Ground-state positivity for an Ising model with Dzyaloshinskii–Moriya terms on an open chain of three sites

Each site has a spin ½ with Pauli matrices X, Y, Z, and a string is a product of these. Without a trial state, bound ⟨O⟩ from below in every ground state, for
  (a) H = −3Z₁Z₂ − 3Z₂Z₃ + X₁Z₂ − Z₁X₂ + X₂Z₃ − Z₂X₃
    O = Z₁Z₂
  (b) H = −2Z₁Z₂ − 2Z₂Z₃ + X₁Z₂ − Z₁X₂ + X₂Z₃ − Z₂X₃
    O = −X₁Z₂
  (c) H = −Z₁Z₂ − Z₂Z₃ + X₁Z₂ − Z₁X₂ + X₂Z₃ − Z₂X₃
    O = −X₁Z₂

Lower bounds are rounded down. Percentages come from the rounded numbers as printed.

(a) No operator A can lower a ground state's energy E₀, so ⟨A†[H, A]⟩ = ⟨A†(H − E₀)A⟩ ≥ 0. Write Re for the Hermitian part. A commutator with H has mean 0 in any eigenstate. Take
  A₁ = 8X₁ + 8iY₁Z₂ + X₁Z₂Z₃ − 2iY₁X₂ − 3X₁X₂Z₃
    [H, A₁] = −48iY₁Z₂ − 44X₁ + 16iX₁Y₂ + 4Y₁Y₂Z₃ − 16Z₁ − 6iY₂Z₃ − 16iY₁X₂ + 2iX₁Y₃ − 4Y₁Y₂X₃
    Re(A₁†[H, A₁]) = −704 + 716Z₁Z₂ − 4Z₂Z₃ − 146X₁Z₂ − 84Z₁X₂ + 116X₂Z₃ + 10Z₂X₃ + 26X₁X₂ + 26X₂X₃
  A₂ = 2Z₁Y₂ − 2Y₂Z₃ − X₁Y₂ − iZ₁ − iZ₃ − Y₂X₃
    [H, A₂] = −8iZ₂ + 8iZ₁Z₂Z₃ − 2iZ₁X₂X₃ − 2iX₁X₂Z₃ − 2Y₁Z₂ − 2iX₁Z₂Z₃ + 2iZ₁Z₂X₃ + 2Z₂Y₃
    Re(A₂†[H, A₂]) = 2Z₁Z₂ − 14X₁X₂ + 32Z₁X₂ − 32X₂Z₃ + 2Z₂Z₃ − 14X₂X₃ + 4X₁Z₂ − 4Z₂X₃
  i[H, Y₁]/2 = −3X₁Z₂ − Z₁Z₂ − X₁X₂, whose mean is 0
  i[H, Y₂]/2 = −3Z₁X₂ − 3X₂Z₃ + X₁X₂ + Z₁Z₂ − Z₂Z₃ − X₂X₃, whose mean is 0
  i[H, Z₁Y₂Z₃]/2 = −3X₂Z₃ − 3Z₁X₂ + Z₂Z₃ − Z₁Z₂, whose mean is 0
Let W = Re(A₁†[H, A₁]) + 3Re(A₂†[H, A₂]) − 44(i[H, Y₁]/2) − 16(i[H, Y₂]/2) + 20(i[H, Z₁Y₂Z₃]/2), and compare it with O term by term:
operator | coefficient in W | in 730·O
Z₁Z₂ | 716 + 3·2 − 44·(−1) − 16 + 20·(−1) = 730 | 730
Z₂Z₃ | −4 + 3·2 − 16·(−1) + 20 = 38 | 0
X₁Z₂ | −146 + 3·4 − 44·(−3) = −2 | 0
Z₁X₂ | −84 + 3·32 − 16·(−3) + 20·(−3) = 0 | 0
X₂Z₃ | 116 + 3·(−32) − 16·(−3) + 20·(−3) = 8 | 0
Z₂X₃ | 10 + 3·(−4) = −2 | 0
X₁X₂ | 26 + 3·(−14) − 44·(−1) − 16 = 12 | 0
X₂X₃ | 26 + 3·(−14) − 16·(−1) = 0 | 0
1 | −704 | 0
So 730·O = W + 704 − 38Z₂Z₃ + 2X₁Z₂ − 8X₂Z₃ + 2Z₂X₃ − 12X₁X₂. As ⟨W⟩ ≥ 0 and no string's mean exceeds 1 in size, ⟨O⟩ ≥ (704 − 38 − 2 − 8 − 2 − 12)/730 = 321/365 ≥ 0.8794.

Numerically (uncertified) the least mean is 0.932, of which the bound proves 94%.

(b) Take
  A₁ = 3X₁Z₂ + 3iY₁Z₂Z₃ − 2X₁X₂ − 3iY₁X₂Z₃
    [H, A₁] = −8iY₁ − 6X₁Z₃ − 6Y₁Y₂ + 2iX₁Y₂Z₃ − 6Z₁Z₃ − 4iY₂ − 6Y₁Y₃ + 4iX₁Y₂X₃
    Re(A₁†[H, A₁]) = 24Z₁Z₂ − 20Z₂Z₃ − 58Z₁X₂ + 60X₂Z₃ − 26X₁Z₂ + 6X₁X₂ + 26Z₂X₃ − 6X₂X₃
  A₂ = 7Z₁ + 3iY₁Z₂
    [H, A₂] = −12X₁ − 14iY₁Z₂ − 6Z₁ + 6Y₁Y₂Z₃
    Re(A₂†[H, A₂]) = −84 + 36Z₁Z₂ − 116X₁Z₂ − 18X₂Z₃
  A₃ = 13X₁X₂ − 22Z₁X₂ + 23X₂Z₃ − 13Z₁Z₂ − 13Z₂Z₃ + 12X₂X₃
    [H, A₃] = −2iY₂ − 4iZ₁Y₂Z₃ − 4iZ₁Y₂X₃ − 6iX₁Y₂Z₃ − 2iX₁Y₂X₃ − 2iY₃
    Re(A₃†[H, A₃]) = 96Z₁Z₂ + 188X₁Z₂ + 78X₁X₂ + 36Z₂Z₃ + 78Z₁X₂ + 102X₂Z₃ − 12Z₂X₃ + 6X₂X₃
  i[H, Y₁]/2 = −2X₁Z₂ − Z₁Z₂ − X₁X₂, whose mean is 0
  i[H, X₁Y₂Z₃]/2 = −2X₁X₂ + X₂Z₃ − X₁Z₂, whose mean is 0
Let W = Re(A₁†[H, A₁]) + 4Re(A₂†[H, A₂]) + Re(A₃†[H, A₃]) + 264(i[H, Y₁]/2) − 90(i[H, X₁Y₂Z₃]/2):
operator | in W | in 740·O
X₁Z₂ | −26 + 4·(−116) + 188 + 264·(−2) − 90·(−1) = −740 | −740
Z₁Z₂ | 24 + 4·36 + 96 + 264·(−1) = 0 | 0
Z₂Z₃ | −20 + 36 = 16 | 0
Z₁X₂ | −58 + 78 = 20 | 0
X₂Z₃ | 60 + 4·(−18) + 102 − 90 = 0 | 0
X₁X₂ | 6 + 78 + 264·(−1) − 90·(−2) = 0 | 0
Z₂X₃ | 26 − 12 = 14 | 0
X₂X₃ | −6 + 6 = 0 | 0
1 | 4·(−84) = −336 | 0
So 740·O = W + 336 − 16Z₂Z₃ − 20Z₁X₂ − 14Z₂X₃. Thus ⟨O⟩ ≥ (336 − 16 − 20 − 14)/740 = 143/370 ≥ 0.3864.

Numerically the least mean is 0.512, of which the bound proves 75%.

(c) Squares have nonnegative means in any state. Take
  A₁ = 5Z₁ + 3iY₁Z₂
    [H, A₁] = −6X₁ − 10iY₁Z₂ − 6Z₁ + 6Y₁Y₂Z₃
    Re(A₁†[H, A₁]) = −60 + 18Z₁Z₂ − 68X₁Z₂ − 18X₂Z₃
  A₂ = 8 + 5X₁Z₂ − 5Z₁Z₂ + 4X₂Z₃
    A₂² = 130 + 80X₁Z₂ − 80Z₁Z₂ + 64X₂Z₃
  i[H, Y₁]/2 = −X₁Z₂ − Z₁Z₂ − X₁X₂, whose mean is 0
  i[H, X₁Y₂Z₃]/2 = −X₁X₂ + X₂Z₃ − X₁Z₂, whose mean is 0
Let W = 4Re(A₁†[H, A₁]) + A₂² − 8(i[H, Y₁]/2) + 8(i[H, X₁Y₂Z₃]/2):
operator | in W | in 192·O
X₁Z₂ | 4·(−68) + 80 − 8·(−1) + 8·(−1) = −192 | −192
Z₁Z₂ | 4·18 − 80 − 8·(−1) = 0 | 0
X₂Z₃ | 4·(−18) + 64 + 8 = 0 | 0
X₁X₂ | −8·(−1) + 8·(−1) = 0 | 0
1 | 4·(−60) + 130 = −110 | 0
So 192·O = W + 110. As ⟨W⟩ ≥ 0, ⟨O⟩ ≥ 55/96 ≥ 0.5729.

Numerically the least mean is 0.724, of which the bound proves 79%.